Exact dimer ground states of a spin-1 chain with two dimers per cell

Each cell n ∈ ℤ has spins aₙ, bₙ, cₙ and dₙ of length 1 (ħ = 1), in that order. With Tₙ = aₙ + bₙ and Uₙ = cₙ + dₙ,

H = D + λV, D = Σₙ [0.5 Tₙ² + Uₙ²], V = Σₙ [cₙ·Tₙ₊₁ + dₙ·Tₙ + dₙ·Uₙ₊₁ + bₙ·Uₙ].

Singlets on these dimers have energy 0. Bracket the range −λ₋ ≤ λ ≤ λ₊ in which no state is lower.

Bounds are rounded outwards (lower ones down, upper ones up), but values after ≈ are rounded to the nearest. Percentages come from the printed bounds.

If C is a spin, or a sum of spins, outside a dimer of total spin T, and has length at most ℓ, then −r T²/2 ≤ C·T ≤ ℓ T²/2, with r = 1 for ℓ = ½ and ℓ + 1 otherwise, the triplet being the worst case. H ≥ 0 as long as each dimer's term in D pays for its terms in λV.

For λ > 0, the terms of V, grouped by dimer, obey (cₙ₋₁ + dₙ)·Tₙ ≥ −3 Tₙ²/2 and (dₙ₋₁ + bₙ)·Uₙ ≥ −3 Uₙ²/2, so λ₊ ≥ 1/3. H is also the sum of the translates of

0.5 T₂² + 0.25 U₁² + 0.75 U₂² + λ[c₁·T₂ + d₂·T₂ + d₁·U₂ + b₂·U₂],

which on c₁…d₂ first turns negative at |λ| = 0.5299 for total spin 0, 0.5663 for 1, 0.7396 for 2 and 1.1107 for 3 (and no sooner for any other), so λ₊ ≥ 0.529.

Any state with ⟨λV⟩ < 0 wins once |λ| > ⟨D⟩/|⟨V⟩|. Trial states that gained little or nothing are left out. As a product state that repeats every two cells, couple c₁ + d₂ (spin 2) with b₂ to total spin 1, pointing up, so that, for example, ⟨c₁·b₂⟩ = −3/2, ⟨cᶻ₁⟩ = 3/4 and ⟨bᶻ₂⟩ = −1/2; likewise c₂ + d₃ with b₃, pointing down; point a₁ up and a₂ down. Per cell this has ⟨D⟩ = 43/8 and ⟨V⟩ = −45/8, so λ₊ ≤ 43/45 ≈ 0.9556. The best state of a finite run, with singlets elsewhere, gives λ₊ ≤ 0.9409 on a₁…d₁ (total spin 1), 0.7356 on c₁…d₂ (1) and 0.7104 on a₁…d₂ (1). Matrix-product states of bond dimension χ give λ₊ ≤ 2.0523/3.3802 ≤ 0.6072 (χ = 8), 1.8814/3.1600 ≤ 0.5954 (χ = 16) and 1.8985/3.1939 ≤ 0.5945 (χ = 32). The shares printed above for c₁…d₂ are rounded, so its optimized bound below is higher. Sharing each term among its copies in a cluster, equally or optimally, gives these lower bounds on λ₊:

best cluster tried of each length | equal shares | optimized | short of 0.5945 by | time
c₁…d₂ | 0.502 | 0.530 | 11% | 0.09 s
b₁…d₂ | 0.544 | 0.549 | 7.7% | 0.3 s
c₁…b₃ | 0.409 | 0.566 | 4.8% | 3 s

So 0.566 ≤ λ₊ ≤ 0.5945. The lower bound comes from the row c₁…b₃, and the upper from the state with χ = 32, by separate certificates that are not printed.

For λ < 0, the terms of −V, grouped by dimer, obey −(cₙ₋₁ + dₙ)·Tₙ ≥ −2 Tₙ²/2 and −(dₙ₋₁ + bₙ)·Uₙ ≥ −2 Uₙ²/2, so λ₋ ≥ 1/2. H is also the sum of the translates of

0.5 T₂² + 0.25 U₁² + 0.75 U₂² + λ[c₁·T₂ + d₂·T₂ + d₁·U₂ + b₂·U₂],

which on c₁…d₂ first turns negative at |λ| = 0.8042 for total spin 1, 0.8935 for 2, 0.9500 for 3 and 1.0071 for 4 (and no sooner for any other), so λ₋ ≥ 0.804.

As a product state that repeats every cell, point a₁, b₁, c₁, d₁ up. Per cell this has ⟨D⟩ = 9 and ⟨V⟩ = 8, so λ₋ ≤ 9/8 ≈ 1.1250. Finite runs give λ₋ ≤ 1.0188 on c₁…d₂ (total spin 1) and 0.9818 on a₁…d₂ (1). Matrix-product states give λ₋ ≤ 1.7161/1.9194 ≤ 0.8941 (χ = 8), 1.5028/1.7033 ≤ 0.8823 (χ = 16) and 1.4779/1.6787 ≤ 0.8804 (χ = 32). The shares printed above for c₁…d₂ are rounded, so its optimized bound below is higher. Clusters give these lower bounds on λ₋:

best cluster tried of each length | equal shares | optimized | short of 0.8804 by | time
c₁…d₂ | 0.729 | 0.805 | 8.6% | 0.05 s
b₁…d₂ | 0.788 | 0.8059 | 8.5% | 0.2 s
c₁…b₃ | 0.599 | 0.830 | 5.7% | 3 s

So 0.83 ≤ λ₋ ≤ 0.8804. The lower bound comes from the row c₁…b₃, and the upper from the state with χ = 32, by separate certificates that are not printed.